A one-dimensional cluster A₂B₂C with contact forces

The real line holds two bosons A of mass 5, two bosons B of mass 1 and a fixed centre C. H = Σpᵢ²/2mᵢ + Σgᵢⱼδ(xᵢ − xⱼ) over ten pairs (ħ = 1), where g(AA) = 0, g(AB) = −1, g(AC) = −4, g(BB) = −3 and g(BC) = −2. Is A₂B₂C stable, and where is the bottom E of its spectrum?

Decimal bounds, including those on the margin of stability, are rounded outwards (lower ones down, upper ones up). Percentages come from the printed bounds.

A pair of reduced mass μ has the cusp exp(−κ|x|), with κ = −μg: κ(AA) = 0 × 5/2 = 0, κ(AB) = 1 × 5/6 = 5/6, κ(AC) = 4 × 5 = 20, κ(BB) = 3 × 1/2 = 3/2 and κ(BC) = 2 × 1 = 2. So AB is bound at −½ × 5/6 × 1 = −5/12, AC is bound at −½ × 20 × 4 = −40, B₂ is bound at −½ × 3/2 × 3 = −9/4 and BC is bound at −½ × 2 × 2 = −2.

Share each particle's kinetic energy equally among its attractive pairs (three for A, four for B), which then have reduced masses μ(AB) = 60/19, μ(AC) = 15, μ(BB) = 2 and μ(BC) = 4. That gives E ≥ −Σμg²/2 = −5155/19 ≥ −271.3158.

Barta: E is at least the least Hψ/ψ of any positive ψ. The product ψ of the ten cusps cancels every δ, and decays in each gap at the rate a = Σκ of the pairs spanning it. With vᵢ = −∂ᵢ ln ψ/mᵢ, the 16 orderings up to reflection have
ordering | a | v | Hψ/ψ = −Σ½mv² | probability
AABBC | 65/3, 130/3, 271/6, 44 | −13/3, −13/3, −11/6, 7/6, 0 | −385/4 | 0.0024
AABCB | 65/3, 130/3, 271/6, 31/6 | −13/3, −13/3, −11/6, 0, 31/6 | −1307/12 | 0.0207
AACBB | 65/3, 130/3, 22/3, 31/6 | −13/3, −13/3, 0, 13/6, 31/6 | −1315/12 | 0.1274
ABABC | 65/3, 151/6, 271/6, 44 | −13/3, −7/2, −4, 7/6, 0 | −375/4 | 0.0042
ABACB | 65/3, 151/6, 271/6, 31/6 | −13/3, −7/2, −4, 0, 31/6 | −1277/12 | 0.0356
ABBAC | 65/3, 151/6, 77/3, 44 | −13/3, −7/2, −1/2, −11/3, 0 | −3125/36 | 0.0074
ABBCA | 65/3, 151/6, 77/3, 65/3 | −13/3, −7/2, −1/2, 0, 13/3 | −3605/36 | 0.0150
ABCAB | 65/3, 151/6, 151/6, 31/6 | −13/3, −7/2, 0, 4, 31/6 | −1277/12 | 0.0639
ABCBA | 65/3, 151/6, 151/6, 65/3 | −13/3, −7/2, 0, 7/2, 13/3 | −3821/36 | 0.0076
ACABB | 65/3, 77/3, 22/3, 31/6 | −13/3, 0, 11/3, 13/6, 31/6 | −385/4 | 0.2152
ACBAB | 65/3, 77/3, 151/6, 31/6 | −13/3, 0, 1/2, 4, 31/6 | −1205/12 | 0.0627
BAABC | 31/6, 151/6, 271/6, 44 | −31/6, −4, −4, 7/6, 0 | −3385/36 | 0.0175
BAACB | 31/6, 151/6, 271/6, 31/6 | −31/6, −4, −4, 0, 31/6 | −3841/36 | 0.1494
BABAC | 31/6, 151/6, 77/3, 44 | −31/6, −4, −1/2, −11/3, 0 | −1045/12 | 0.0309
BACAB | 31/6, 151/6, 151/6, 31/6 | −31/6, −4, 0, 4, 31/6 | −3841/36 | 0.1341
BBAAC | 31/6, 22/3, 77/3, 44 | −31/6, −13/6, −11/3, −11/3, 0 | −995/12 | 0.1060
The least value, in AACBB, proves E ≥ −1315/12 ≥ −109.5834. The probabilities go as 1/Πa, halved for ABCBA and BACAB with no separate mirror image, and averaging with their unrounded values gives E ≤ −100.7646.

The v need not be a gradient. Squaring ∂ᵢ + mᵢvᵢ proves E ≥ −max Σ½mv² whenever the separation speeds of two neighbours, before and after their exchange, add up to at least −2g: 0 for AA, 2 for AB, 8 for AC, 6 for BB and 4 for BC. The centre C keeps v = 0. The optimum rounds to this, with v reversed and negated in mirror images.
ordering | v | Σ½mv²
AABBC | −4.43, −4.43, −2.34, 0.66, 0 | 101.0801
AABCB | −4.23, −4.23, −1.5, 0, 4.66 | 101.4473
AACBB | −4.08, −4.08, 0, 2.5, 5.5 | 101.482
ABABC | −4.54, −3.99, −4.08, 0.59, 0 | 101.2791
ABACB | −4.32, −3.23, −3.96, 0, 4.59 | 101.6105
ABBAC | −4.69, −4.18, −1.18, −3.85, 0 | 101.4789
ABBCA | −4.5, −3.8, −0.8, 0, 4.15 | 101.22125
ABCAB | −4.2, −2.85, 0, 4.04, 4.97 | 101.3157
ABCBA | −4.27, −3.2, 0, 3.2, 4.27 | 101.4045
ACABB | −4.06, 0, 3.92, 2.9, 5.9 | 101.235
ACBAB | −4.11, 0, 1.15, 4.17, 5.47 | 101.3242
BAABC | −5.59, −4.14, −4.14, 0.26, 0 | 101.35585
BAACB | −4.91, −4, −4, 0, 4.26 | 101.12785
BABAC | −5.77, −4.28, −1.49, −3.89, 0 | 101.38275
BACAB | −4.65, −4, 0, 4, 4.65 | 101.6225
BBAAC | −6.15, −3.15, −3.94, −3.94, 0 | 101.4905
In ACABB, for instance, AC has 4.06 + 3.94 = 8 with CAABB, CA has 3.92 + 4.08 = 8 with AACBB, AB has −1.02 + 3.02 = 2 with ACBAB and BB has 2 × 3 = 6. Hence E ≥ −101.6225.

For an upper bound, let the rate in a gap depend freely on the two groups that it separates: a = 21.4 for A–AB₂C, 5.1 for B–A₂BC, 45.5 for C–A₂B₂, 42.6 for A₂–B₂C, 25 for AB–ABC, 26.5 for AC–AB₂, 7.8 for B₂–A₂C and 45 for BC–A₂B.
ordering | probability | v | Σ½mv² | contacts Σga
AABBC | 0.0025 | −4.28, −4.24, −2.4, −0.5, 0 | 93.75 | −42.6 − 135 − 91 = −268.6
AABCB | 0.0220 | −4.28, −4.24, −2.4, 0, 5.1 | 106.6 | −42.6 − 90 − 10.2 = −142.8
AACBB | 0.1268 | −4.28, −4.24, 0, 2.7, 5.1 | 107.4 | −170.4 − 15.6 − 15.3 = −201.3
ABABC | 0.0042 | −4.28, −3.6, −4, −0.5, 0 | 92.40 | −21.4 − 25 − 45 − 91 = −182.4
ABACB | 0.0375 | −4.28, −3.6, −4, 0, 5.1 | 105.3 | −21.4 − 25 − 180 − 10.2 = −236.6
ABBAC | 0.0071 | −4.28, −3.6, −1.5, −3.8, 0 | 89.50 | −21.4 − 75 − 26.5 − 182 = −304.9
ABBCA | 0.0152 | −4.28, −3.6, −1.5, 0, 4.28 | 99.20 | −21.4 − 75 − 53 − 85.6 = −235
ABCAB | 0.0674 | −4.28, −3.6, 0, 3.98, 5.1 | 104.9 | −21.4 − 50 − 100 − 5.1 = −176.5
ABCBA | 0.0080 | −4.28, −3.6, 0, 3.6, 4.28 | 104.6 | −21.4 − 50 − 50 − 21.4 = −142.8
ACABB | 0.2038 | −4.28, 0, 3.74, 2.7, 5.1 | 97.42 | −85.6 − 106 − 7.8 − 15.3 = −214.7
ACBAB | 0.0636 | −4.28, 0, 1.5, 3.98, 5.1 | 99.53 | −85.6 − 53 − 25 − 5.1 = −168.7
BAABC | 0.0176 | −5.1, −3.98, −4, −0.5, 0 | 92.73 | −5.1 − 45 − 91 = −141.1
BAACB | 0.1571 | −5.1, −3.98, −4, 0, 5.1 | 105.6 | −5.1 − 180 − 10.2 = −195.3
BABAC | 0.0299 | −5.1, −3.98, −1.5, −3.8, 0 | 89.83 | −5.1 − 25 − 26.5 − 182 = −238.6
BACAB | 0.1414 | −5.1, −3.98, 0, 3.98, 5.1 | 105.2 | −5.1 − 100 − 100 − 5.1 = −210.2
BBAAC | 0.0959 | −5.1, −2.7, −3.74, −3.8, 0 | 87.72 | −15.3 − 7.8 − 182 = −205.1
The unrounded entries give E ≤ −100.9597, and sums of 3, 8 and 24 such functions, with identical particles told apart and then symmetrized, give −101.0425, −101.1314 and −101.1656 (3.6 s).

Against E ≤ −101.1656, relative gaps are 168% for shared kinetic energy, 8.3% for Barta and 0.20% for the unrounded v, whose bound is −101.3693 (40 ms). Uncertified, the optimum's multipliers (and the trial state) give probability 0.184 (0.196) to ACABB, 0.176 (0.165) to BAACB and 0.160 (0.150) to BACAB, the trial state's three likeliest orderings, while ⟨δ⟩ is 10.20 (10.20) for AA, 3.83 (3.79) for AB, 20.24 (20.25) for AC, 2.95 (2.89) for BB and 4.17 (4.16) for BC.

The same bound on the fragments gives thresholds of at least −87.0912 for B + A₂BC, −329/4 for B₂ + A₂C, at least −54.4633 for A + AB₂C, at least −44.6465 for AB + ABC, at least −43.9075 for AC + AB₂, at least −8.7294 for A₂ + B₂C, at least −6.0309 for C + A₂B₂ and at least −3.0734 for BC + A₂B. So A₂B₂C is stable, by at least 14.0744, or about 14% of |E|.